Ground-state conditions on ⟨ZZ⟩ for the spin-1/2 XXZ model in a field on a bond-depleted simple cubic lattice, J = (1, 0.5, −0.5, −1), Δ = 0.5, h = 3

Spins 1/2 with Pauli matrices X, Y, Z sit on an infinite simple cubic lattice with 2/9 of its bonds removed. Its 3D cell has six sites (A1 to A4, B1, B2), and A2(−1,0,0) is A2 shifted by (−1,0,0) cells. Each cell's 14 bonds form four symmetry classes:
class 1, J₁ = 1: A1–A2, A1–A2(−1,0,0), A3–A4, A3–A4(1,0,0) (making chains)
class 2, J₂ = 0.5: A1–B1(−1,0,1), A2–B1, A3–B2(1,0,0), A4–B2(0,0,1) (making three-site paths)
class 3, J₃ = −0.5: A1–A4, A1–A4(0,−1,0), A2–A3, A2–A3(0,−1,0) (making chains)
class 4, J₄ = −1: B1–B2, B1–B2(0,−1,0) (making chains)
H = Σ J (XᵢXⱼ + YᵢYⱼ + Δ ZᵢZⱼ) − h Σ Zᵢ counts each bond once, with Δ = 0.5 and h = 3. Bound z₂, the mean of ⟨ZZ⟩ over the class-2 bonds, from both sides, for every periodic state that has the least energy per site, e.

Bounds and ranges are rounded outwards (lower ends down, upper ends up). Widths and percentages come from the printed numbers.

Let t₁, t₂, t₃, t₄ be the means of ⟨XX + YY⟩ over each class, z₁, z₂, z₃, z₄ those of ⟨ZZ⟩ over each class and m(A), m(B) those of ⟨Z⟩ over each letter's sites. Then e = (2/3)t₁ + (1/3)t₂ − (1/3)t₃ − (1/3)t₄ + (1/3)z₁ + (1/6)z₂ − (1/6)z₃ − (1/6)z₄ − 2m(A) − m(B). Averaged over spin rotations about z, a bond has ⟨XX⟩ = ⟨YY⟩ = t/2. A ground state is stationary, ⟨[H, O]⟩ = 0 for any local O. It is also stable, ⟨P†[H, P]⟩ ≥ 0, as no local operator P can lower its energy (Bratteli–Kishimoto–Robinson). Both conditions are linear in the state, so they survive averaging over symmetries.

Call A1 site 0 and its neighbours A2, A2(−1,0,0), B1(−1,0,1), A4, A4(0,−1,0) sites 1 to 5. Then
  [H, X₀]/2i = −3Y₀ + 0.5 Y₀Z₁ + 0.5 Y₀Z₂ + 0.25 Y₀Z₃ − 0.25 Y₀Z₄ − 0.25 Y₀Z₅ − Z₀Y₁ − Z₀Y₂ − 0.5 Z₀Y₃ + 0.5 Z₀Y₄ + 0.5 Z₀Y₅
  [H, Y₀]/2i = 3X₀ − 0.5 X₀Z₁ − 0.5 X₀Z₂ − 0.25 X₀Z₃ + 0.25 X₀Z₄ + 0.25 X₀Z₅ + Z₀X₁ + Z₀X₂ + 0.5 Z₀X₃ − 0.5 Z₀X₄ − 0.5 Z₀X₅
For P = aX₀ + ibY₀, stability reads a²(3m(A) − z₁ − 0.25 z₂ + 0.5 z₃ − t₁ − 0.25 t₂ + 0.5 t₃) + 2ab(−3 + 0.5 m(A) + 0.25 m(B)) + b²(3m(A) − z₁ − 0.25 z₂ + 0.5 z₃ − t₁ − 0.25 t₂ + 0.5 t₃) ≥ 0 for all real a and b. In particular a = ±b gives 7m(A) − 2z₁ − 0.5 z₂ + z₃ − 2t₁ − 0.5 t₂ + t₃ − 6 + 0.5 m(B) ≥ 0 and 5m(A) − 2z₁ − 0.5 z₂ + z₃ − 2t₁ − 0.5 t₂ + t₃ + 6 − 0.5 m(B) ≥ 0.
Stationarity of Y₀X₁, with equivalent strings merged and A1(1,0,0) as site 6, B1 as site 7 and A3 as site 8, is
  −0.5 ⟨X₀X₁Z₂⟩ − 0.25 ⟨X₀X₁Z₃⟩ + 0.5 ⟨X₀X₁Z₄⟩ + 0.5 ⟨Y₀Y₁Z₆⟩ + 0.25 ⟨Y₀Y₁Z₇⟩ − 0.5 ⟨Y₀Y₁Z₈⟩ − 0.5 ⟨Y₀Z₁Y₇⟩ + ⟨Y₀Z₁Y₈⟩ + 0.5 ⟨Z₀X₁X₃⟩ − ⟨Z₀X₁X₄⟩ = 0.

Any state bounds e from above. These repeat a unit along the given cell vectors, perhaps with commuting or disjoint gates on top, so that interval arithmetic can evaluate them on the infinite lattice.
optimized unit | repeated by | e ≤
twelve unentangled spins | (1,0,0) (1,0,−2) (0,1,0) | −2.9280
twelve spins with 28 commuting gates exp(−iθSᶻSᶻ), one a bond, in local axes | (1,0,0) (1,0,−2) (0,1,0) | −2.9633
one 16-site and one 8-site cluster | (1,1,0) (1,0,−2) (1,−1,0) | −2.9557
one 16-site and one 8-site cluster joined by five 4-site and one 3-site gate | (1,1,0) (1,0,−2) (1,−1,0) | −2.9670

The matrix ⟨P†Q⟩ over any list of operators is positive semidefinite in every state. A ground state averaged over symmetries keeps its energy, so entries can be equated under translations and 8 point operations, and many vanish or coincide by spin symmetries and time reversal. Optimizing over the remaining entries, or moments, is a semidefinite program, whose dual certificate is verified in interval arithmetic. Lists are centred on A1 and B1, with 1 included, and reach is the sum of an operator's sites' distances from the centre, in bonds. This positivity uses X, Y, Z to reach 2 (63+57); H's own bond strings to reach 3 (72+54); other Pauli strings on bonds to reach 1 (30+24). Stability uses X, Y, Z to reach 1 (18+15); bond strings to reach 1 (45+36). The equations come from those short products O of two listed operators whose commutator needs no new moment. Each row minimizes and maximizes z₂, and also e where no trial energy is assumed.
row | constraints | moments | equations | z₂ | width, of the possible 2 | e | seconds for z₂
1 | positivity, and e at most the unentangled state's | 1021 | 0 | 0.058 to 0.843 | 39% | ≥ −3.0512 | 2
2 | positivity, and e at most the best trial state's | 1021 | 0 | 0.125 to 0.778 | 33% | ≥ −3.0512 | 1
3 | positivity and stationarity, with no trial state | 1021 | 7 | −1.000 to 1.000 | 100% | −3.0508 to 3.1863 | 0.8
4 | row 3, and stability for P on one site | 1021 | 7 | 0.008 to 1.000 | 50% | −3.0508 to −2.6426 | 1
5 | row 3, and stability for sums of one-site operators | 1021 | 7 | 0.068 to 1.000 | 47% | −3.0508 to −2.6888 | 1
6 | row 5, with bond strings in those sums | 1306 | 31 | 0.160 to 1.000 | 42% | −3.0508 to −2.7559 | 4
7 | row 6 without stationarity | 1306 | 0 | 0.155 to 1.000 | 42% | −3.0512 to −2.7558 | 3
8 | row 6, and e at most the best trial state's | 1306 | 31 | 0.209 to 0.775 | 28% | ≥ −3.0508 | 4
9 | row 8 with longer lists | 3426 | 31 | 0.362 to 0.747 | 19% | ≥ −3.0079 | 39

Row 9 takes products of spins two steps apart to reach 2 (225+180) for positivity. The trial energy alone (row 2) leaves a window of 0.653, stability and stationarity alone (row 6) leave 0.84, and together (row 8) they leave 0.566. With no wavefunction at all, the conditions prove e ≤ −2.7559, which is weaker than even the unentangled state.

The rows' certificates aren't printed. Row 9 gives the best lower bound on e, and a trial state the best upper one. So −3.0079 ≤ e ≤ −2.9670, which is 0.0390 to 0.0799 below the unentangled state's −2.9280. Diagonalizing 12 sites with periods (1,1,0) (1,0,−1) (1,−1,0) gives an uncertified −2.9590, which the upper bound rules out for the infinite lattice.
The result is 0.362 ≤ z₂ ≤ 0.747, from row 9. The unentangled state has 0.681, and the best trial state has 0.583. Row 8 also bounds other symmetry-averaged means:
mean | proved range
t₁ | −1.127 to −0.388
t₂ | −0.632 to 0.001
t₃ | 0.306 to 0.905
XX on A1–A3 (2 steps apart) | −0.487 to −0.105
XX on A1–B1 (2 steps apart) | −0.009 to 0.306
XX on A1–B1(0,0,1) (3 steps apart) | −0.300 to 0.027

At other fields, row 6 needs no trial state to give:
h | z₂ | e | width of e's range, relative to its lower end
1 | −0.886 to 0.654 | −2.1295 to −0.8181 | 62%
2 | −0.367 to 0.863 | −2.4852 to −1.6986 | 32%
4 | 0.999 to 1.000 | −3.8334 to −3.8333 | 0.0026%
5 | 0.999 to 1.000 | −4.8334 to −4.8333 | 0.0021%
7 | 0.999 to 1.000 | −6.8334 to −6.8333 | 0.0015%